Li₃H⁹⁺ as a regular tetrahedron: a lower bound from the local energy, built term by term

An electron moves around these fixed nuclei, with positions (x, y, z) in bohr:
  1: charge 1 at (0.92, 0, 0.65)
  2: charge 3 at (0.22, 0.7, −0.33)
  3: charge 3 at (0.22, −0.7, −0.33)
  4: charge 3 at (−0.48, 0, 0.65)
E is the ground-state energy. In atomic units, without the constant repulsion between the nuclei, H = −∇²/2 + V, where V is the sum over the nuclei of −(charge)/(distance from the nucleus). Write Δ for ∇².
A variational calculation with many Gaussians gives E ≈ −10.377 (computed). The task is to prove a lower bound without a basis set.

Terms that are alike share a coefficient, and are written as sums:
  Σ is over all the nuclei
  Σ_A is over nucleus 1
  Σ_B is over nuclei 2, 3 and 4
  Σ_K is over the pairs (1, 2), (1, 3) and (1, 4), 1.4 apart
  Σ_L is over the pairs (2, 3), (2, 4) and (3, 4), 1.4 apart
  Σ_T is over the triples (1, 2, 3), (1, 2, 4) and (1, 3, 4)
  Σ_U is over the triple (2, 3, 4)
Inside a sum, a, b and d are the electron's distances from the first, second and third nucleus. So |∇a| = 1 and Δa = 2/a, and c = ∇a·∇b is the cosine of the angle between the directions to the two nuclei. Also r² = x² + y² + z².

The local energy of φ = exp(−S) is
  W = Hφ/φ = V + ΔS/2 − |∇S|²/2.
For any state ψ, integration by parts gives ⟨ψ|H − W|ψ⟩ = ∫|∇ψ − ψ∇φ/φ|²/2 ≥ 0, so E ≥ inf W (Barta's inequality). Here S must be finite inside the region. It may have cusps, but no kink across a surface, which would add a delta function to W. W is concave in the coefficients of S, so optimizing them is a convex problem with one constraint for each configuration, and only a few constraints are active. Adding a multiple of f to S changes W at the rate Δf/2 − ∇S·∇f. It can raise the best bound by at most its coefficient times the sum of these rates, weighted by the active constraints' Lagrange multipliers. Limits are for ε → 0⁺. Where W diverges, the constraint is that its leading coefficient is not negative, and the rates are those of that coefficient. The rates use the printed coefficients. Multipliers and optimized values are only computed. The multipliers add up to 1, apart from those where W diverges, and negligible ones are left out. “Proved” means that W ≥ the bound was verified for all configurations by interval arithmetic on boxes, with 1/r as a coordinate far away, and with each pole bounded through its coefficient. Proved bounds are rounded down, and the gaps and their percentages come from the bounds and E as printed.

Start with S = α Σ_A(a) + β Σ_B(a), a product of orbitals on all the nuclei. W's poles at the nuclei must not be negative, so α ≥ 1 and β ≥ 3. But far away all the ∇a are parallel, so |∇S|² tends to at least 100, and the best bound is only −50. S needs each cusp only near its own nucleus.

Each new term comes from a scan of simple ones, with additive constants sized from the variational calculation. Every candidate in turn is added, with all the coefficients roughly optimized, and one is picked by how close its bound comes to the computed E, with a penalty for a long formula. The other candidates shown are sampled afterwards, favouring those that gain, but leaving out any that beat it or nearly tie. Pairs of the candidates shown are tried too, though some may be skipped. A pair is kept only if it looks clearly better than those tried that include the term picked and have no tiny coefficient. The search also tries dropping a term that it added earlier, or changing any additive constant in it. These tries are reported only when they are adopted.

Round 1. About 130 candidates are tried for a term γf, including these:
  f = Σ_A(ln(1 + a²)), Δf = Σ_A(6/(1 + a²) − 4a²/(1 + a²)²).
  f = ln(Σ(exp(−6a))), for which, with m for the sum, ∇m = Σ((−6 exp(−6a))∇a), Δm = Σ((36 − 12/a) exp(−6a)) and Δf = Δm/m − |∇m|²/m².
  f = Σ_T(ln(a + b + d)).
  f = Σ_K(a/(0.5 + b)), Δf = Σ_K(2/(a(0.5 + b)) − 2a/(b(0.5 + b)²) − 2c/(0.5 + b)² + 2a/(0.5 + b)³).
  f = ln(0.2 Σ_A(exp(−1.5a)) + Σ_B(exp(−1.5a))).
With all the coefficients optimized again:
  f | best γ | bound
  Σ_A(ln(1 + a²)) | no gain (meaning under about 1% of what is left to gain)
  ln(Σ(exp(−6a))) | −0.39 | −13.64
  Σ_T(ln(a + b + d)) | 3.8 | −37.43
  Σ_K(a/(0.5 + b)) | −1.1 | −14.94
  ln(0.2 Σ_A(exp(−1.5a)) + Σ_B(exp(−1.5a))) | −2.8 | −10.74
Keep ln(0.2 Σ_A(exp(−1.5a)) + Σ_B(exp(−1.5a))), so that S = α Σ_A(a) + β Σ_B(a) + γ ln(0.2 Σ_A(exp(−1.5a)) + Σ_B(exp(−1.5a))).
With γ = −2.8, β = −0.13 and α = −0.01, E ≥ −10.76 is proved, which leaves a gap of 0.38 to the computed E.
At the optimum, the active constraints are:
  (1) (−0.69, 0, 0.44), 0.30 from nucleus 4: multiplier 0.54
  (2) (−0.22, 0, 0.8), 0.30 from nucleus 4: multiplier 0.46

Round 2. About 130 candidates are tried for a term δf, including these:
  f = Σ_B(ln(0.5 + a)), Δf = Σ_B(2/(a(0.5 + a)) − 1/(0.5 + a)²).
  f = ln(Σ(a)), for which, with m for the sum, ∇m = Σ((1)∇a), Δm = Σ(2/a) and Δf = Δm/m − |∇m|²/m².
  f = 1/(0.3 + r²), Δf = 8r²/(0.3 + r²)³ − 6/(0.3 + r²)².
  f = Σ_K(ln(a + b)), Δf = Σ_K(2/(a(a + b)) + 2/(b(a + b)) − 2(1 + c)/(a + b)²).
  f = 1/(1 + r²), Δf = 8r²/(1 + r²)³ − 6/(1 + r²)².
  f = Σ_L(1/(a + b)), Δf = Σ_L(−2/(a(a + b)²) − 2/(b(a + b)²) + 4(1 + c)/(a + b)³).
With all the coefficients optimized again:
  f | rates at (1), (2) | weighted sum | best δ | bound
  Σ_B(ln(0.5 + a)) | −0.75, −0.75 | −0.75 | −0.23 | −10.59
  ln(Σ(a)) | −0.67, 0.41 | −0.17 | −0.38 | −10.70
  1/(0.3 + r²) | 2.2, 2.3 | 2.2 | 0.0060 | −10.73
  Σ_K(ln(a + b)) | −3.4, 3.4 | −0.27 | −0.062 | −10.74
  1/(1 + r²) | 0.34, 0.39 | 0.36 | 0.091 | −10.72
  Σ_L(1/(a + b)) | 0.93, 1.0 | 0.96 | 0.12 | −10.65
Keep Σ_B(ln(0.5 + a)), so that S = α Σ_A(a) + β Σ_B(a) + γ ln(0.2 Σ_A(exp(−1.5a)) + Σ_B(exp(−1.5a))) + δ Σ_B(ln(0.5 + a)).
With δ = −0.23, γ = −2.96, β = −0.03 and α = −0.02, E ≥ −10.6 is proved, which leaves a gap of 0.22.
At the optimum, the active constraints are:
  (1) (−0.81, 0, 0.4), 0.41 from nucleus 4: multiplier 0.47
  (2) (0.21, 0, 0.16), 0.85 from nuclei 2, 3 and 4: multiplier 0.28
  (3) (−0.19, 0, 0.83), 0.34 from nucleus 4: multiplier 0.25
  (4) (ε − 0.48, 0, 0.65), on nucleus 4: εW → β − 1.18γ + 2δ − 3 (to three digits), multiplier 0.59

Round 3. About 120 candidates are tried for a term ηf, including these:
  f = Σ_U(1/(a + b + d)).
  f = Σ_L((a − b)²), Δf = Σ_L(12 − 4a/b − 4b/a − 4c).
  f = Σ_T(1/(a + b + d)).
  f = Σ_L(1/(a + b)).
  f = Σ_T(ln(a² + b² + d²)).
  f = Σ_K(a/(a + b)), Δf = Σ_K(2/(a(a + b)) − 2(2 + c)/(a + b)² − 2a/(b(a + b)²) + 4a(1 + c)/(a + b)³).
  f = Σ_U(abd/(a + b + d)²).
With all the coefficients optimized again:
  f | rates at (1), (2), (3), (4) | weighted sum | best η | bound
  Σ_U(1/(a + b + d)) | 0.36, −0.35, 0.25, −0.13 | 0.057 | 0.15 | −10.587
  Σ_L((a − b)²) | 3.2, 8.1, 1.2, −5.6 | 0.77 | 0.062 | −10.558
  Σ_T(1/(a + b + d)) | 1.2, −1.6, −0.24, −0.26 | −0.097 | no gain
  Σ_L(1/(a + b)) | 2.0, −1.0, 1.4, −1.0 | 0.42 | 0.021 | −10.585
  Σ_T(ln(a² + b² + d²)) | −6.9, 12, 2.9, 0 | 0.84 | 0.010 | −10.588
  Σ_K(a/(a + b)) | −0.13, 1.0, 1.6, −0.71 | 0.2 | 0.045 | −10.586
  Σ_U(abd/(a + b + d)²) | −0.203, −0.0772, −0.0910, 0.250 | 0.0077 | no gain
Keep Σ_L((a − b)²), so that S = α Σ_A(a) + β Σ_B(a) + γ ln(0.2 Σ_A(exp(−1.5a)) + Σ_B(exp(−1.5a))) + δ Σ_B(ln(0.5 + a)) + η Σ_L((a − b)²).
With η = 0.06, δ = −0.2, γ = −3.4, β = −0.27 and α = −0.02, E ≥ −10.567 is proved, which leaves a gap of 0.19.
At the optimum, the active constraints are:
  (1) (−0.4, 0.33, 0.82), 0.38 from nucleus 4: multiplier 0.39
  (2) (0.17, 0, 0.13), 0.83 from nucleus 4: multiplier 0.35
  (3) (−0.77, 0, 0.4), 0.38 from nucleus 4: multiplier 0.26
  (4) (ε − 0.48, 0, 0.65), on nucleus 4: εW → β − 1.18γ + 2δ − 5.57η − 3 (to three digits), multiplier 0.52

Round 4. About 110 candidates are tried for a term ζf, including these:
  f = ln(Σ(1/(1 + a²))), for which, with m for the sum, ∇m = Σ((−2a/(1 + a²)²)∇a), Δm = Σ(8a²/(1 + a²)³ − 6/(1 + a²)²) and Δf = Δm/m − |∇m|²/m².
  f = ln(Σ(a)).
  f = ln(Σ(1/(0.1 + a²))), for which, with m for the sum, ∇m = Σ((−2a/(0.1 + a²)²)∇a), Δm = Σ(8a²/(0.1 + a²)³ − 6/(0.1 + a²)²) and Δf = Δm/m − |∇m|²/m².
  f = Σ_L(ln(0.1 + (a − b)²)), Δf = Σ_L(4(a − b)/(a(0.1 + (a − b)²)) − 4(a − b)/(b(0.1 + (a − b)²)) + 4(1 − c)/(0.1 + (a − b)²) + 8(a − b)²(c − 1)/(0.1 + (a − b)²)²).
One more from the sample is left out, because its weighted sum of rates is unreliable.
With all the coefficients optimized again:
  f | rates at (1), (2), (3), (4) | weighted sum | best ζ | bound
  ln(Σ(1/(1 + a²))) | 0.40, −0.78, 0.54, 0 | 0.023 | 0.21 | −10.556
  ln(Σ(a)) | −0.838, 1.40, −1.04, 0.239 | 0.017 | no gain
  ln(Σ(1/(0.1 + a²))) | 2.9, 0.63, 2.8, 0 | 2.1 | 0.013 | −10.534
  Σ_L(ln(0.1 + (a − b)²)) | −10, 83, 6.7, −2.7 | 25 | 0.0019 | −10.540
Keep ln(Σ(1/(0.1 + a²))), so that S = α Σ_A(a) + β Σ_B(a) + γ ln(0.2 Σ_A(exp(−1.5a)) + Σ_B(exp(−1.5a))) + δ Σ_B(ln(0.5 + a)) + η Σ_L((a − b)²) + ζ ln(Σ(1/(0.1 + a²))).
With ζ = 0.013, η = 0.06, δ = −0.23, γ = −3.44, β = −0.258 and α = −0.02, E ≥ −10.537 is proved, which leaves a gap of 0.16.
At the optimum, the active constraints are:
  (1) (−0.44, 0.4, 0.89), 0.47 from nucleus 4: multiplier 0.52
  (2) (0.17, 0, 0.13), 0.83 from nucleus 4: multiplier 0.25
  (3) (−0.5, 0, 0.49), 0.16 from nucleus 4: multiplier 0.23
  (4) (ε − 0.48, 0, 0.65), on nucleus 4: εW → β − 1.18γ + 2δ − 5.57η − 3 (to three digits), multiplier 0.076

Round 5. About 110 candidates are tried for a term κf, including these:
  f = Σ_L(ab/(a + b)), Δf = Σ_L(2a/(b(a + b)) + 2b/(a(a + b)) + 2c/(a + b) − 2a(2 + c)/(a + b)² − 2b(2 + c)/(a + b)² + 4ab(1 + c)/(a + b)³).
  f = Σ_B(ln(0.2 + a)), Δf = Σ_B(2/(a(0.2 + a)) − 1/(0.2 + a)²).
  f = ln(10 Σ_A(exp(−4a)) + Σ_B(exp(−4a))).
  f = Σ_A(1/(0.1 + a²)), Δf = Σ_A(8a²/(0.1 + a²)³ − 6/(0.1 + a²)²).
  f = Σ_U(ln(a² + b² + d²)).
  f = Σ_U(ln(a + b + d)).
  f = Σ_K(ab/(a + b)), Δf = Σ_K(2a/(b(a + b)) + 2b/(a(a + b)) + 2c/(a + b) − 2a(2 + c)/(a + b)² − 2b(2 + c)/(a + b)² + 4ab(1 + c)/(a + b)³).
The rates are left out, because not all their weighted sums are reliable.
With all the coefficients optimized again:
  f | best κ | bound
  Σ_L(ab/(a + b)) | no gain
  Σ_B(ln(0.2 + a)) | no gain
  ln(10 Σ_A(exp(−4a)) + Σ_B(exp(−4a))) | no gain
  Σ_A(1/(0.1 + a²)) | 0.027 | −10.527
  Σ_U(ln(a² + b² + d²)) | 0.017 | −10.532
  Σ_U(ln(a + b + d)) | 0.080 | −10.531
  Σ_K(ab/(a + b)) | −0.12 | −10.524
Keep Σ_K(ab/(a + b)), so that S = α Σ_A(a) + β Σ_B(a) + γ ln(0.2 Σ_A(exp(−1.5a)) + Σ_B(exp(−1.5a))) + δ Σ_B(ln(0.5 + a)) + η Σ_L((a − b)²) + ζ ln(Σ(1/(0.1 + a²))) + κ Σ_K(ab/(a + b)).
With κ = −0.1, ζ = 0.01, η = 0.08, δ = −0.2, γ = −3.64, β = −0.346 and α = 0.02, E ≥ −10.528 is proved, which leaves a gap of 0.15.
At the optimum, the active constraints are:
  (1) (−0.32, 0.39, 0.87), 0.48 from nucleus 4: multiplier 0.64
  (2) (−0.48, 0, 0.45), 0.20 from nucleus 4: multiplier 0.33
  (3) (0.19, 0, 0.15), 0.84 from nucleus 4: multiplier 0.03
  (4) (ε − 0.48, 0, 0.65), on nucleus 4: εW → β − 1.18γ + 2δ − 5.57η + κ − 3 (to three digits), multiplier 0.19

Round 6. About 110 candidates are tried for a term νf, including these:
  f = Σ_T(1/(a + b + d)).
  f = Σ_T(ln(a² + b² + d²)).
  f = ln(0.03 Σ_A(exp(−3a)) + Σ_B(exp(−3a))).
Two more from the sample are left out, because their weighted sums of rates are unreliable.
With all the coefficients optimized again:
  f | rates at (1), (2), (3), (4) | weighted sum | best ν | bound
  Σ_T(1/(a + b + d)) | 0.86, −0.95, −1.5, −0.26 | 0.14 | 0.091 | −10.513
  Σ_T(ln(a² + b² + d²)) | −3.8, 4.5, 12, 0 | −0.59 | −0.017 | −10.515
  ln(0.03 Σ_A(exp(−3a)) + Σ_B(exp(−3a))) | 3.4, −7.2, 1.3, −2.9 | −0.71 | −0.052 | −10.502
Keep ln(0.03 Σ_A(exp(−3a)) + Σ_B(exp(−3a))), so that S = α Σ_A(a) + β Σ_B(a) + γ ln(0.2 Σ_A(exp(−1.5a)) + Σ_B(exp(−1.5a))) + δ Σ_B(ln(0.5 + a)) + η Σ_L((a − b)²) + ζ ln(Σ(1/(0.1 + a²))) + κ Σ_K(ab/(a + b)) + ν ln(0.03 Σ_A(exp(−3a)) + Σ_B(exp(−3a))).
With ν = −0.05, κ = −0.2, ζ = 0.02, η = 0.09, δ = −0.17, γ = −3.61, β = −0.358 and α = 0.074, E ≥ −10.506 is proved, which leaves a gap of 0.13.
At the optimum, the active constraints are:
  (1) (−0.35, 0.45, 0.9), 0.53 from nucleus 4: multiplier 0.4
  (2) (−0.54, 0.13, 0.52), 0.19 from nucleus 4: multiplier 0.28
  (3) (0.29, 0, 0.22), 0.76 from nucleus 1: multiplier 0.21
  (4) (−0.35, 0, −0.23), 0.89 from nucleus 4: multiplier 0.11
  (5) (ε − 0.48, 0, 0.65), on nucleus 4: εW → β − 1.18γ + 2δ − 5.57η + κ − 2.91ν − 3 (to three digits), multiplier 0.22

Round 7. About 100 candidates are tried for a term τf, including these:
  f = Σ_U(abd/(a + b + d)³).
  f = Σ_B(1/(1 + a²)), Δf = Σ_B(8a²/(1 + a²)³ − 6/(1 + a²)²).
  f = Σ_L(ln(0.3 + (a − b)²)), Δf = Σ_L(4(a − b)/(a(0.3 + (a − b)²)) − 4(a − b)/(b(0.3 + (a − b)²)) + 4(1 − c)/(0.3 + (a − b)²) + 8(a − b)²(c − 1)/(0.3 + (a − b)²)²).
  f = ln(30 Σ_A(exp(−3a)) + Σ_B(exp(−3a))).
  f = Σ_L(1/(0.3 + ab)), Δf = Σ_L(−2a/(b(0.3 + ab)²) − 2b/(a(0.3 + ab)²) − 2c/(0.3 + ab)² + 2a²/(0.3 + ab)³ + 2b²/(0.3 + ab)³ + 4abc/(0.3 + ab)³).
With all the coefficients optimized again:
  f | rates at (1), (2), (3), (4), (5) | weighted sum | best τ | bound
  Σ_U(abd/(a + b + d)³) | −0.047, 0.082, −0.058, −0.054, 0.090 | 0.0058 | no gain
  Σ_B(1/(1 + a²)) | 1.8, −1.8, −0.30, 0.23, 0 | 0.18 | 0.078 | −10.494
  Σ_L(ln(0.3 + (a − b)²)) | −4.1, −5.7, 25, 24, −2.5 | 4.1 | 0.015 | −10.470
  ln(30 Σ_A(exp(−3a)) + Σ_B(exp(−3a))) | 3.5, −1.8, −6.4, 3.5, −2.0 | −0.50 | −0.0070 | −10.500
  Σ_L(1/(0.3 + ab)) | 9.3, −1.1, 0.66, 2.0, −31 | −3.0 | −0.0018 | −10.499
Keep Σ_L(ln(0.3 + (a − b)²)), so that S = α Σ_A(a) + β Σ_B(a) + γ ln(0.2 Σ_A(exp(−1.5a)) + Σ_B(exp(−1.5a))) + δ Σ_B(ln(0.5 + a)) + η Σ_L((a − b)²) + ζ ln(Σ(1/(0.1 + a²))) + κ Σ_K(ab/(a + b)) + ν ln(0.03 Σ_A(exp(−3a)) + Σ_B(exp(−3a))) + τ Σ_L(ln(0.3 + (a − b)²)).
With τ = 0.015, ν = −0.2, κ = −0.1, ζ = 0.02, η = 0.04, δ = −0.2, γ = −2.814, β = −0.14 and α = 0.06, E ≥ −10.472 is proved, which leaves a gap of 0.095.

In all, S = 0.06 Σ_A(a) − 0.14 Σ_B(a) − 2.814 ln(0.2 Σ_A(exp(−1.5a)) + Σ_B(exp(−1.5a))) − 0.2 Σ_B(ln(0.5 + a)) + 0.04 Σ_L((a − b)²) + 0.02 ln(Σ(1/(0.1 + a²))) − 0.1 Σ_K(ab/(a + b)) − 0.2 ln(0.03 Σ_A(exp(−3a)) + Σ_B(exp(−3a))) + 0.015 Σ_L(ln(0.3 + (a − b)²))
gives E ≥ −10.472. The gap is 0.92% of the binding energy, −E.